A two-dimensional exciton with Rashba coupling in both bands

In effective atomic units, H = ½p² + 1.5(σ_xp_y − σ_yp_x) + 0.4(τ_xp_y − τ_yp_x) − 1/r describes the relative motion at zero total momentum, with Pauli matrices σ and τ for the two carriers and no exchange. Enclose E, the second level with J_z = L_z + (σ_z + τ_z)/2 = 0 and even parity under x → −x combined with σ_xτ_x, in the 2D continuum.

Bounds are rounded outwards (lower ones down, upper ones up), and each ε up to which W ≥ 0 is proved is rounded down. Gaps and percentages come from the printed numbers.

The mirror parity makes the two helicities equal, so the couplings add. Without the attraction, H₀ has in this sector the lowest band ½p² − √((1.9p_y)² + (1.9p_x)²). Its minimum is at |p| = 1.9, where the energy is E₀ = −1.9²/2 = −1.805. Below, a label (m, spin) stands for its normalized projection on the mirror sector, so that m = 0 with ↑↓ has the spinor (|↑↓⟩ + |↓↑⟩)/√2.

Giving 0.125p² to the attraction puts its second level in this sector, n = 3/2, at −(2/9)/0.25. Then the band of H₀ − 0.125p² starts at −1.9²/1.5 = −361/150. Together, E ≥ −3.2956.

To prove E ≥ ε, show that H − ε has at most one negative eigenvalue. For a share t of the kinetic energy, write H − ε = [t(p² + λ²)/2 − 1/r] + W. The bracket is diagonal in the Sturmians, which are Coulomb functions with the common exponent λ and ⟨1/r⟩ = 1. Its entries are tλn − 1, with n = radial nodes + |m| + ½, so only the first few are negative. If W ≥ 0, then W ≥ WP(PWP)⁻¹PW for any projector P (Aronszajn), and with P on a few Sturmians that leaves a finite matrix.

Now P takes all Sturmians with n ≤ N. The upper bound is Rayleigh–Ritz's in the same shells, with its own λ, and both are checked in interval arithmetic.
N | functions | λ | t | lower | upper | gap/binding | seconds, given λ
3/2 | 3 | 2.4 | 0.2 | −2.91 | −0.2 | 6.6 | 0.007
5/2 | 5 | 2.3 | 0.17 | −2.63 | −1.51 | 2.7 | 0.008
9/2 | 9 | 2.3 | 0.12 | −2.37 | −2.04 | 0.81 | 0.008
13/2 | 13 | 2 | 0.114 | −2.266 | −2.170 | 0.23 | 0.009
19/2 | 19 | 2 | 0.103 | −2.2209 | −2.2077 | 0.032 | 0.01
27/2 | 27 | 2 | 0.1 | −2.21390 | −2.21319 | 0.0017 | 0.008
39/2 | 39 | 2 | 0.101 | −2.2135261 | −2.2135201 | 1.5e-5 | 0.01
55/2 | 55 | 2 | 0.1 | −2.2135232080 | −2.2135231996 | 2.1e-8 | 0.01
The binding energy obeys 0.4085231996 ≤ E₀ − E ≤ 0.4085232080, and relative gaps use its lower end. The earlier lower bound falls short of the best upper one by 265% (shared kinetic energy).

At N = 39/2 and λ = 2, a small t leaves more Sturmians with tλn < 1, and a large t makes W ≥ 0 fail sooner:
t | 1/(tλ) | W ≥ 0 is proved up to ε = | lower
0.01 | 50.0 | −1.8433 | none found
0.03 | 16.7 | −1.9209 | −2.21367
0.06 | 8.33 | −2.0403 | −2.213538
0.101 | 4.95 | −2.2098 | −2.2135261
0.2 | 2.50 | −2.6563 | −2.657

The best Ritz function's moments (uncertified) are ⟨1/r⟩ ≈ 0.730, ⟨r⟩ ≈ 1.88, ⟨σ_xp_y − σ_yp_x⟩ ≈ −1.95, ⟨τ_xp_y − τ_yp_x⟩ ≈ −1.95 and ⟨σ·τ⟩ ≈ 1.00. The weights of abs(m) = 0 and 1 are 0.5121 and 0.4879.

Other levels, bounded the same way:
sector | level | lower | upper | level − E ≥ | ≤
J_z = 0, odd mirror parity | 1 | −3.05007 | −3.05004 | −0.83655 | −0.83651
J_z = 1 | 1 | −4.19482 | −4.19481 | −1.98130 | −1.98128
J_z = 2 | 1 | −2.55273 | −2.55272 | −0.33921 | −0.33919
J_z = 0, even mirror parity | 1 | −4.77745 | −4.77744 | −2.56393 | −2.56391

Varying a factor on the coupling:
factor | E₀ | binding at least | at most
0.3 | −0.1625 | 0.29555 | 0.29556
0.7 | −0.8845 | 0.37523 | 0.37524
1 | −1.805 | 0.40852 | 0.40853
1.4 | −3.538 | 0.43544 | 0.43545